A quadrilateral in the magnetic field B = 12

The vertices are (0, 0), (2, 1), (1, 2) and (0, 1). Bound the lowest eigenvalue λ₁ of the continuum (−i∇ − A)², with curl A = B and hard walls.

Bounds, including that on |A|, are rounded outwards (lower ones down, upper ones up). Percentages come from the printed bounds.

The flux is 12×2/2π = 3.82 quanta. Take A = B(0.2x − 0.6y + 0.5, 0.4x − 0.2y − 0.2).

corner | A/B | squared
(0, 0) | (0.5, −0.2) | 0.29
(2, 1) | (0.3, 0.4) | 0.25
(1, 2) | (−0.5, −0.2) | 0.29
(0, 1) | (−0.1, −0.4) | 0.17

So |A| ≤ 0.539B, and by the triangle inequality no √λₙ moves faster than 0.539 per unit of B. If the bound so carried for level n exceeds Ritz value n − 1, Lehmann–Goerisch restores tight lower bounds below n. Each step thus spends at least one level. At B = 0, where Lehmann–Goerisch starts the chain from Liu's bound on a higher level, 11.308 ≤ λ₁ ≤ 11.309. Each row carries one bound to the next field, checks it against the Ritz value below it, and encloses λ₁ there.

at the old B | new B | carried bound | Ritz | λ₁
λ₃₀ ≥ 230.9 | 0.1 | (√230.9 − 0.0539)² ≥ 229.2 | λ₂₉ ≤ 223.4 | 11.30 to 11.31
λ₂₉ ≥ 219.9 | 0.2 | (√219.9 − 0.0539)² ≥ 218.3 | λ₂₈ ≤ 215.4 | 11.30 to 11.31
λ₂₆ ≥ 202.5 | 0.3 | (√202.5 − 0.0539)² ≥ 200.9 | λ₂₅ ≤ 194.5 | 11.31 to 11.32
λ₂₅ ≥ 192.1 | 0.4 | (√192.1 − 0.0539)² ≥ 190.6 | λ₂₄ ≤ 188.4 | 11.31 to 11.32
λ₂₄ ≥ 185.5 | 0.5 | (√185.5 − 0.0539)² ≥ 184.0 | λ₂₃ ≤ 178.6 | 11.31 to 11.32
λ₂₃ ≥ 177.0 | 0.6 | (√177.0 − 0.0539)² ≥ 175.5 | λ₂₂ ≤ 171.7 | 11.31 to 11.32
λ₂₁ ≥ 166.3 | 1 | (√166.3 − 0.2156)² ≥ 160.7 | λ₂₀ ≤ 158.4 | 11.33 to 11.34
λ₁₉ ≥ 154.2 | 1.7 | (√154.2 − 0.3773)² ≥ 144.9 | λ₁₈ ≤ 143.4 | 11.38 to 11.39
λ₁₇ ≥ 139.9 | 2.4 | (√139.9 − 0.3773)² ≥ 131.1 | λ₁₆ ≤ 129.9 | 11.46 to 11.47
λ₁₆ ≥ 128.9 | 3 | (√128.9 − 0.3234)² ≥ 121.6 | λ₁₅ ≤ 119.2 | 11.55 to 11.56
λ₁₅ ≥ 118.5 | 3.3 | (√118.5 − 0.1617)² ≥ 115.0 | λ₁₄ ≤ 114.5 | 11.61 to 11.62
λ₁₄ ≥ 113.9 | 3.6 | (√113.9 − 0.1617)² ≥ 110.4 | λ₁₃ ≤ 109.5 | 11.66 to 11.67
λ₁₃ ≥ 109.0 | 3.9 | (√109.0 − 0.1617)² ≥ 105.6 | λ₁₂ ≤ 105.0 | 11.72 to 11.73
λ₁₂ ≥ 104.3 | 4.9 | (√104.3 − 0.539)² ≥ 93.58 | λ₁₁ ≤ 92.36 | 11.97 to 11.98
λ₁₁ ≥ 92.10 | 5.6 | (√92.10 − 0.3773)² ≥ 85.00 | λ₁₀ ≤ 83.96 | 12.17 to 12.18
λ₁₀ ≥ 83.81 | 6 | (√83.81 − 0.2156)² ≥ 79.90 | λ₉ ≤ 79.58 | 12.29 to 12.30
λ₉ ≥ 78.84 | 6.6 | (√78.84 − 0.3234)² ≥ 73.20 | λ₈ ≤ 72.04 | 12.50 to 12.51
λ₈ ≥ 71.99 | 7.6 | (√71.99 − 0.539)² ≥ 63.13 | λ₇ ≤ 62.20 | 12.88 to 12.89
λ₇ ≥ 62.12 | 8.3 | (√62.12 − 0.3773)² ≥ 56.31 | λ₆ ≤ 55.87 | 13.18 to 13.19
λ₆ ≥ 55.70 | 9.5 | (√55.70 − 0.6468)² ≥ 46.46 | λ₅ ≤ 46.14 | 13.74 to 13.75
λ₅ ≥ 46.09 | 10.1 | (√46.09 − 0.3234)² ≥ 41.80 | λ₄ ≤ 41.24 | 14.04 to 14.05
λ₄ ≥ 41.19 | 11.8 | (√41.19 − 0.9163)² ≥ 30.26 | λ₃ ≤ 29.76 | 14.99 to 15.00
λ₃ ≥ 29.72 | 12 | (√29.72 − 0.1078)² ≥ 28.55 | λ₂ ≤ 20.95 | 15.1174 to 15.1176

After 23 steps with 656 quintic functions (5.8 s), 15.1174 ≤ λ₁ ≤ 15.1176, a width of 0.0052% of the magnetic shift, which is about 15.1176 − 11.308 = 3.8096. Also 20.94 ≤ λ₂ ≤ 20.95. The Landau bound λ₁ ≥ B reaches 79% of λ₁, and the diamagnetic bound, which is the field-free 11.308, reaches 75%. Uncertified, the field-free state has the position covariance C ≈ [0.0782, 0.0248; 0.0248, 0.0591], so its shift B² det C/tr C ≈ 4.20 in the best linear gauge is 1.10 times the true one.